BC₃²²⁺ as a puckered square: a two-sided bound from Temple's inequality, with the next level bounded by Sturmians

An electron moves around these fixed nuclei, with positions (x, y, z) in bohr:
  1: charge 5 at (0.145, 0, 0.047)
  2: charge 6 at (0.015, 0.13, −0.037)
  3: charge 6 at (0.015, −0.13, −0.037)
  4: charge 6 at (−0.115, 0, 0.047)
E is the ground-state energy. In atomic units, without the constant repulsion between the nuclei, H = −∇²/2 + V, where V is the sum over the nuclei of −(charge)/(distance from the nucleus). Write Δ for ∇².
A variational calculation with many Gaussians gives E ≈ −105.08 (computed). It guides the search, but the proof does not rely on it. The task is to bound E from both sides, without a basis set. Proved bounds are rounded outwards at each step, and the window comes from the printed bounds.

Let E₁ be the next level among states that are even in y, as the lowest one is. On these states (H − E)(H − E₁) ≥ 0, as no level lies between. For a trial state with mean ⟨H⟩ < E₁ and variance σ² = ⟨H²⟩ − ⟨H⟩², that gives
  ⟨H⟩ − σ²/(E₁ − ⟨H⟩) ≤ E ≤ ⟨H⟩ (Temple's inequality).
E₁ may be replaced by a proved lower bound that is still above ⟨H⟩, but not by a variational estimate, which is too high. So first bound E₁ from below.

Let T = (k² − ∇²)/2. By the Birman–Schwinger principle, H has as many levels below −k²/2 as −kT⁻¹V has eigenvalues above k. For one nucleus of charge Z, that operator's eigenvalues are Z/n, and its eigenfunctions are the Sturmians of shell n, which are hydrogen-like orbitals that all have the exponent k. Keep the shells n ≤ N on each nucleus, and raise its other eigenvalues to Z/(N + 1). In the inner product ⟨f|T|g⟩, that gives
  −kT⁻¹V ≤ C + F,
where the number C is the sum of Z/(N + 1) over the nuclei, and F is the sum of Z(1/n − 1/(N + 1)) times the projection on each shell that is kept. F has finite rank, so its eigenvalues are those of a small matrix of the Sturmians' overlaps. These are polynomials times exponentials, such as (1 + kR) exp(−kR) for two 1s Sturmians a distance R apart. If C plus F's second largest eigenvalue on these states is at most k, then E₁ ≥ −k²/2. Each step tries one more shell on each group of nuclei, up to N = 3, and keeps the best if it gains enough. Here are the smallest such k, rounded up, as shells are added, where N is listed for the groups of nuclei {1}, {2, 3} and {4}:
  N | size of the matrix | C | k | F's two largest eigenvalues | −k²/2, rounded down
  1, 1, 1 | 3 | 11.500 | 14 | 4.550, 2.437 | −98.0
  2, 1, 1 | 6 | 10.667 | 13.6 | 5.211, 2.878 | −92.5
  1, 2, 1 | 7 | 9.500 | 12.5 | 6.507, 2.948 | −78.2 (kept)
  1, 1, 2 | 6 | 10.500 | 13.7 | 5.385, 3.132 | −93.9
  2, 2, 1 | 10 | 8.667 | 12.1 | 7.336, 3.383 | −73.3 (kept)
  1, 3, 1 | 16 | 8.500 | 12.3 | 7.515, 3.717 | −75.7
  1, 2, 2 | 10 | 8.500 | 12.2 | 7.468, 3.607 | −74.5
  3, 2, 1 | 16 | 8.250 | 12.1 | 7.724, 3.752 | −73.3
  2, 3, 1 | 19 | 7.667 | 11.9 | 8.369, 4.161 | −70.9
  2, 2, 2 | 13 | 7.667 | 11.6 | 8.422, 3.908 | −67.3 (kept)
  3, 2, 2 | 19 | 7.250 | 11.5 | 8.867, 4.228 | −66.2
  2, 3, 2 | 22 | 6.667 | 11.4 | 9.478, 4.695 | −65.0 (kept)
  2, 2, 3 | 19 | 7.167 | 11.6 | 8.899, 4.348 | −67.3
One more step, not shown, raises the bound by less than 5% of its distance from the computed E, so it is not kept. At k = 11.4, the condition was verified in interval arithmetic, which proves E₁ ≥ −65.

Terms that are alike share a coefficient, and are written as sums:
  Σ is over all the nuclei
  Σ_A is over nucleus 1
  Σ_B is over nuclei 2 and 3
  Σ_K is over the pairs (1, 2) and (1, 3), 0.20 apart
  Σ_L is over the pairs (2, 4) and (3, 4), 0.20 apart
  Σ_M is over the pair (1, 4), 0.26 apart
  Σ_N is over the pair (2, 3), 0.26 apart
Inside a sum, a is the electron's distance from the first nucleus and b from the second. So |∇a| = 1 and Δa = 2/a, and c = ∇a·∇b is the cosine of the angle between the directions to the two nuclei. Also r² = x² + y² + z².

Now take ψ = P, with P a combination of Slater-like functions, so that Hψ = VP − ΔP/2. The variance is the mean square of Hψ/ψ − ⟨H⟩, the deviation of the local energy. The tables of regions show where that is large, but do not steer the search. Each round scans a fixed list of functions, with exponents and constants sized from the variational calculation, skipping any that are nearly combinations of those in use. Of the candidates that do not raise ⟨H⟩ too far, it keeps the one that gives the least σ². The others shown are sampled afterwards, favouring a low σ² or ⟨H⟩ but leaving out near-ties with the one kept. These rounds are only computed, and the last state is then treated rigorously.

Using the computed E, draw an exponent at random near 0.9√(−2E), and round it. Start with equal orbitals on all the nuclei, P = Σ(exp(−13a)).
Then ⟨H⟩ ≈ −100 and σ² ≈ 3200. Temple's correction is about 3200/35 ≈ 91.

Round 1. The variance comes from these regions:
  region | probability | share of σ² | mean deviation there
  within 0.1 of nucleus 1 | 12% | 30% | 29
  within 0.1 of nucleus 2 or 3 | 24% | 41% | 16
  within 0.1 of nucleus 4 | 12% | 20% | 15
  in between | 51% | 9% | −18
  over 0.3 from every nucleus | 1% | under 0.5% | −4
Some of the candidates have these Laplacians:
  f = Σ_L(exp(−13a − 6.5b)), Δf = Σ_L((−26/a − 13/b + 211.25 + 169c) exp(−13a − 6.5b)).
  f = exp(−20√(0.05 + r²)), Δf = (400r²/(0.05 + r²) + 20r²/((0.05 + r²)√(0.05 + r²)) − 60/√(0.05 + r²)) exp(−20√(0.05 + r²)).
  f = exp(−13√(0.02 + r²)), Δf = (169r²/(0.02 + r²) + 13r²/((0.02 + r²)√(0.02 + r²)) − 39/√(0.02 + r²)) exp(−13√(0.02 + r²)).
  f = Σ_M(exp(−13a − 6.5b)), Δf = Σ_M((−26/a − 13/b + 211.25 + 169c) exp(−13a − 6.5b)).
  f = Σ_M(b exp(−13a)), Δf = Σ_M((2/b − 26b/a + 169b − 26c) exp(−13a)).
  f = exp(−13√(0.05 + r²)), Δf = (169r²/(0.05 + r²) + 13r²/((0.05 + r²)√(0.05 + r²)) − 39/√(0.05 + r²)) exp(−13√(0.05 + r²)).
  f = Σ_K(exp(−10a − 10b)), Δf = Σ_K((−20/a − 20/b + 200 + 200c) exp(−10a − 10b)).
With the coefficients that minimize σ² for each of the 90 candidates, the results include:
  function | its coefficient | ⟨H⟩ | σ²
  Σ_L(exp(−13a − 6.5b)) | no gain (meaning under about 1%)
  exp(−20√(0.05 + r²)) | 140 | −104.15 | 186
  exp(−13√(0.02 + r²)) | 10 | −104.81 | 117
  Σ_M(exp(−13a − 6.5b)) | no gain
  Σ_M(b exp(−13a)) | −1.4 | −100.55 | 3030
  exp(−13√(0.05 + r²)) | 26 | −104.46 | 94.8
  Σ_K(exp(−10a − 10b)) | 1.6 | −99.75 | 3050
Keep exp(−13√(0.05 + r²)). Rounded, P = Σ(exp(−13a)) + 26 exp(−13√(0.05 + r²)).
Then ⟨H⟩ ≈ −104.5 and σ² ≈ 95. Temple's correction is about 95/40 ≈ 2.4.

Round 2. The variance comes from these regions:
  region | probability | share of σ² | mean deviation there
  within 0.1 of nucleus 1 | 9% | 25% | within ±0.5
  within 0.1 of nucleus 2 or 3 | 19% | 29% | −9
  within 0.1 of nucleus 4 | 10% | 15% | −9
  in between | 60% | 29% | 4
  over 0.3 from every nucleus | 2% | 2% | 11
Some of the candidates have these Laplacians:
  f = Σ_L(exp(−6.5a − 6.5b)), Δf = Σ_L((−13/a − 13/b + 84.5(1 + c)) exp(−6.5a − 6.5b)).
  f = Σ_B(a exp(−20a)), Δf = Σ_B((2/a − 80 + 400a) exp(−20a)).
  f = Σ_A(exp(−13a)), Δf = Σ_A((169 − 26/a) exp(−13a)).
  f = Σ_K(b² exp(−13a)), Δf = Σ_K((6 − 26b²/a + 169b² − 52bc) exp(−13a)).
  f = r² exp(−13√(0.02 + r²)), Δf = (6 + 169r⁴/(0.02 + r²) + 13r⁴/((0.02 + r²)√(0.02 + r²)) − 91r²/√(0.02 + r²)) exp(−13√(0.02 + r²)).
With the coefficients that minimize σ² for each of the 89 candidates, the results include:
  function | its coefficient | ⟨H⟩ | σ²
  Σ_L(exp(−6.5a − 6.5b)) | 2.0 | −104.56 | 54.8
  Σ_B(a exp(−20a)) | 1.0 | −104.49 | 92.7
  Σ_A(exp(−13a)) | −0.32 | −104.51 | 74.0
  Σ_K(b² exp(−13a)) | −4.0 | −104.62 | 63.6
  r² exp(−13√(0.02 + r²)) | −48 | −104.89 | 69.5
Keep Σ_L(exp(−6.5a − 6.5b)). Rounded, P = Σ(exp(−13a)) + 25 exp(−13√(0.05 + r²)) + 2 Σ_L(exp(−6.5a − 6.5b)).
Then ⟨H⟩ ≈ −104.6 and σ² ≈ 55. Temple's correction is about 55/40 ≈ 1.4.

Round 3. The variance comes from these regions:
  region | probability | share of σ² | mean deviation there
  within 0.1 of nucleus 1 | 7% | 29% | −9
  within 0.1 of nucleus 2 or 3 | 20% | 31% | −7
  within 0.1 of nucleus 4 | 13% | 2% | 1.4
  in between | 59% | 36% | 3
  over 0.3 from every nucleus | 1% | 2% | 9
Some of the candidates have these Laplacians:
  f = x exp(−20√(0.05 + r²)), Δf = (400r²x/(0.05 + r²) + 20r²x/((0.05 + r²)√(0.05 + r²)) − 100x/√(0.05 + r²)) exp(−20√(0.05 + r²)).
  f = Σ_K(exp(−6.5a − 6.5b)), Δf = Σ_K((−13/a − 13/b + 84.5(1 + c)) exp(−6.5a − 6.5b)).
  f = Σ_K(exp(−13b)/(0.5 + a)), Δf = Σ_K((−26/(b(0.5 + a)) + 169/(0.5 + a) − 2/(a(0.5 + a)²) + 26c/(0.5 + a)² + 2/(0.5 + a)³) exp(−13b)).
With the coefficients that minimize σ² for each of the 88 candidates, the results include:
  function | its coefficient | ⟨H⟩ | σ²
  exp(−20√(0.05 + r²)) | 46 | −104.81 | 42.1
  x exp(−20√(0.05 + r²)) | 330 | −104.86 | 34.7
  Σ_K(exp(−6.5a − 6.5b)) | 3.8 | −104.97 | 20.0
  Σ_K(exp(−13b)/(0.5 + a)) | 0.18 | −104.62 | 47.5
Keep Σ_K(exp(−6.5a − 6.5b)). Rounded, P = Σ(exp(−13a)) + 24 exp(−13√(0.05 + r²)) + 6 Σ_L(exp(−6.5a − 6.5b)) + 4 Σ_K(exp(−6.5a − 6.5b)).
Then ⟨H⟩ ≈ −104.98 and σ² ≈ 20. Temple's correction is about 20/40 ≈ 0.50.

Round 4. The variance comes from these regions:
  region | probability | share of σ² | mean deviation there
  within 0.1 of nucleus 1 | 9% | 30% | 2
  within 0.1 of nucleus 2 or 3 | 21% | 29% | −3
  within 0.1 of nucleus 4 | 12% | 9% | 0.5
  in between | 57% | 29% | 0.7
  over 0.3 from every nucleus | 1% | 3% | 7
Some of the candidates have these Laplacians:
  f = Σ_K(b exp(−13a)), Δf = Σ_K((2/b − 26b/a + 169b − 26c) exp(−13a)).
  f = Σ_K((b² − a²) exp(−20b)), Δf = Σ_K((40a²/b − 120b − 400a² + 80ac + 400b²) exp(−20b)).
  f = Σ_N(ab exp(−10a − 10b)), Δf = Σ_N((2a/b + 2b/a − 20a(2 + c) − 20b(2 + c) + 2c + 200ab(1 + c)) exp(−10a − 10b)).
  f = Σ_L((a + b)² exp(−6.5a − 6.5b)), Δf = Σ_L((4(a + b)/a − 13(a + b)²/a + 4(a + b)/b − 13(a + b)²/b + 4(1 + c) − 52(1 + c)(a + b) + 84.5(1 + c)(a + b)²) exp(−6.5a − 6.5b)).
With the coefficients that minimize σ² for each of the 87 candidates, the results include:
  function | its coefficient | ⟨H⟩ | σ²
  Σ_M(b exp(−13a)) | −2.0 | −105.017 | 9.24
  Σ_K(b exp(−13a)) | −1.2 | −105.009 | 10.2
  Σ_K((b² − a²) exp(−20b)) | −4.7 | −104.987 | 17.7
  Σ_N(ab exp(−10a − 10b)) | −120 | −104.968 | 18.4
  Σ_L((a + b)² exp(−6.5a − 6.5b)) | −4.8 | −105.026 | 16.5
Keep Σ_M(b exp(−13a)). Rounded, P = Σ(exp(−13a)) + 20 exp(−13√(0.05 + r²)) + 4 Σ_L(exp(−6.5a − 6.5b)) + 3.2 Σ_K(exp(−6.5a − 6.5b)) − 2 Σ_M(b exp(−13a)).
Then ⟨H⟩ ≈ −105.02 and σ² ≈ 9.3. Temple's correction is about 9.3/40 ≈ 0.23.

Round 5. The variance comes from these regions:
  region | probability | share of σ² | mean deviation there
  within 0.1 of nucleus 1 | 9% | 13% | −0.2
  within 0.1 of nucleus 2 or 3 | 21% | 28% | −1.7
  within 0.1 of nucleus 4 | 12% | 10% | −0.5
  in between | 57% | 44% | 0.6
  over 0.3 from every nucleus | 1% | 5% | 6
Some of the candidates have these Laplacians:
  f = Σ_B(a² exp(−13a)), Δf = Σ_B((6 − 78a + 169a²) exp(−13a)).
  f = Σ_L(ab exp(−10a − 10b)), Δf = Σ_L((2a/b + 2b/a − 20a(2 + c) − 20b(2 + c) + 2c + 200ab(1 + c)) exp(−10a − 10b)).
  f = z exp(−20√(0.02 + r²)), Δf = (400r²z/(0.02 + r²) + 20r²z/((0.02 + r²)√(0.02 + r²)) − 100z/√(0.02 + r²)) exp(−20√(0.02 + r²)).
With the coefficients that minimize σ² for each of the 86 candidates, the results include:
  function | its coefficient | ⟨H⟩ | σ²
  Σ_B(a² exp(−13a)) | −14 | −105.050 | 5.26
  exp(−20√(0.05 + r²)) | 34 | −105.054 | 6.07
  Σ_L(ab exp(−10a − 10b)) | no gain
  z exp(−20√(0.02 + r²)) | no gain
  Σ_L((a + b)² exp(−6.5a − 6.5b)) | −4.0 | −105.064 | 5.54
Keep Σ_B(a² exp(−13a)). Rounded, P = Σ(exp(−13a)) + 25 exp(−13√(0.05 + r²)) + 3.3 Σ_L(exp(−6.5a − 6.5b)) + 2.6 Σ_K(exp(−6.5a − 6.5b)) − 1.7 Σ_M(b exp(−13a)) − 14 Σ_B(a² exp(−13a)).
Then ⟨H⟩ ≈ −105.05 and σ² ≈ 5.3. Temple's correction is about 5.3/40 ≈ 0.13.

Round 6. The variance comes from these regions:
  region | probability | share of σ² | mean deviation there
  within 0.1 of nucleus 1 | 8% | 16% | −0.6
  within 0.1 of nucleus 2 or 3 | 22% | 23% | −0.6
  within 0.1 of nucleus 4 | 12% | 16% | −1.0
  in between | 57% | 41% | 0.6
  over 0.3 from every nucleus | 1% | 4% | −0.9
Some of the candidates have these Laplacians:
  f = x² exp(−13√(0.02 + r²))/(0.02 + r²), Δf = (2/(0.02 + r²) − 91x²/((0.02 + r²)√(0.02 + r²)) − 14x²/(0.02 + r²)² + 169r²x²/(0.02 + r²)² + 65r²x²/((0.02 + r²)²√(0.02 + r²)) + 8r²x²/(0.02 + r²)³) exp(−13√(0.02 + r²)).
  f = x exp(−13√(0.05 + r²))/(0.05 + r²), Δf = (−65x/((0.05 + r²)√(0.05 + r²)) − 10x/(0.05 + r²)² + 169r²x/(0.05 + r²)² + 65r²x/((0.05 + r²)²√(0.05 + r²)) + 8r²x/(0.05 + r²)³) exp(−13√(0.05 + r²)).
  f = x exp(−20√(0.02 + r²)), Δf = (400r²x/(0.02 + r²) + 20r²x/((0.02 + r²)√(0.02 + r²)) − 100x/√(0.02 + r²)) exp(−20√(0.02 + r²)).
  f = Σ_L((a + b) exp(−6.5a − 6.5b)), Δf = Σ_L((2/a − 13(a + b)/a + 2/b − 13(a + b)/b − 26(1 + c) + 84.5(1 + c)(a + b)) exp(−6.5a − 6.5b)).
  f = Σ_M(b² exp(−13a)), Δf = Σ_M((6 − 26b²/a + 169b² − 52bc) exp(−13a)).
With the coefficients that minimize σ² for each of the 85 candidates, the results include:
  function | its coefficient | ⟨H⟩ | σ²
  x² exp(−13√(0.02 + r²))/(0.02 + r²) | −0.64 | −105.053 | 5.07
  x exp(−13√(0.05 + r²))/(0.05 + r²) | 1.4 | −105.063 | 4.15
  x exp(−20√(0.02 + r²)) | 20 | −105.053 | 4.74
  Σ_N(ab exp(−10a − 10b)) | no gain
  Σ_L((a + b) exp(−6.5a − 6.5b)) | −1.5 | −105.064 | 4.69
  Σ_M(b² exp(−13a)) | 4.8 | −105.060 | 4.51
Keep x exp(−13√(0.05 + r²))/(0.05 + r²). Rounded, P = Σ(exp(−13a)) + 26 exp(−13√(0.05 + r²)) + 3.5 Σ_L(exp(−6.5a − 6.5b)) + 2.3 Σ_K(exp(−6.5a − 6.5b)) − 1.3 Σ_M(b exp(−13a)) − 15 Σ_B(a² exp(−13a)) + 1.4x exp(−13√(0.05 + r²))/(0.05 + r²).
Then ⟨H⟩ ≈ −105.06 and σ² ≈ 4.2. Temple's correction is about 4.2/40 ≈ 0.11.

Round 7. The variance comes from these regions:
  region | probability | share of σ² | mean deviation there
  within 0.1 of nucleus 1 | 9% | 10% | −0.3
  within 0.1 of nucleus 2 or 3 | 22% | 29% | −0.8
  within 0.1 of nucleus 4 | 12% | 23% | −1.3
  in between | 56% | 33% | 0.6
  over 0.3 from every nucleus | 1% | 5% | −1.1
Some of the candidates have these Laplacians:
  f = Σ_L(exp(−6.5a − 13b)), Δf = Σ_L((−13/a − 26/b + 211.25 + 169c) exp(−6.5a − 13b)).
  f = Σ_M(exp(−6.5a − 6.5b)/(a + b)), Δf = Σ_M((−13/(a(a + b)) − 13/(b(a + b)) + 84.5(1 + c)/(a + b) − 2/(a(a + b)²) − 2/(b(a + b)²) + 26(1 + c)/(a + b)² + 4(1 + c)/(a + b)³) exp(−6.5a − 6.5b)).
  f = Σ_N(exp(−6.5a − 6.5b)/(a + b)), Δf = Σ_N((−13/(a(a + b)) − 13/(b(a + b)) + 84.5(1 + c)/(a + b) − 2/(a(a + b)²) − 2/(b(a + b)²) + 26(1 + c)/(a + b)² + 4(1 + c)/(a + b)³) exp(−6.5a − 6.5b)).
  f = Σ_N(exp(−13a − 6.5b) + exp(−6.5a − 13b)), Δf = Σ_N((−26/a − 13/b + 211.25 + 169c) exp(−13a − 6.5b) + (−13/a − 26/b + 211.25 + 169c) exp(−6.5a − 13b)).
With the coefficients that minimize σ² for each of the 84 candidates, the results include:
  function | its coefficient | ⟨H⟩ | σ²
  Σ_L(exp(−6.5a − 13b)) | −0.16 | −105.064 | 4.06
  exp(−20√(0.05 + r²)) | 16 | −105.068 | 3.71
  Σ_M(exp(−6.5a − 6.5b)/(a + b)) | no gain
  Σ_N(exp(−6.5a − 6.5b)/(a + b)) | 0.13 | −105.068 | 3.39
  Σ_N(exp(−13a − 6.5b) + exp(−6.5a − 13b)) | 0.49 | −105.067 | 3.49
Keep Σ_N(exp(−6.5a − 6.5b)/(a + b)). Rounded, P = Σ(exp(−13a)) + 26 exp(−13√(0.05 + r²)) + 3.7 Σ_L(exp(−6.5a − 6.5b)) + 2.4 Σ_K(exp(−6.5a − 6.5b)) − 1.2 Σ_M(b exp(−13a)) − 14 Σ_B(a² exp(−13a)) + 1.5x exp(−13√(0.05 + r²))/(0.05 + r²) + 0.1 Σ_N(exp(−6.5a − 6.5b)/(a + b)).
Then ⟨H⟩ ≈ −105.067 and σ² ≈ 3.5. Temple's correction is about 3.5/40 ≈ 0.088.
One more round still finds a gain, but only seven rounds were planned, so stop here.

For the last state kept, integration with interval arithmetic on boxes, with separate bounds at the nuclei and far away, gives −105.0748 ≤ ⟨H⟩ ≤ −105.0601 and σ² ≤ 3.51. Temple's correction is at most 3.51/40.0 ≤ 0.0878, which proves −105.1626 ≤ E ≤ −105.0601, a window of 0.10.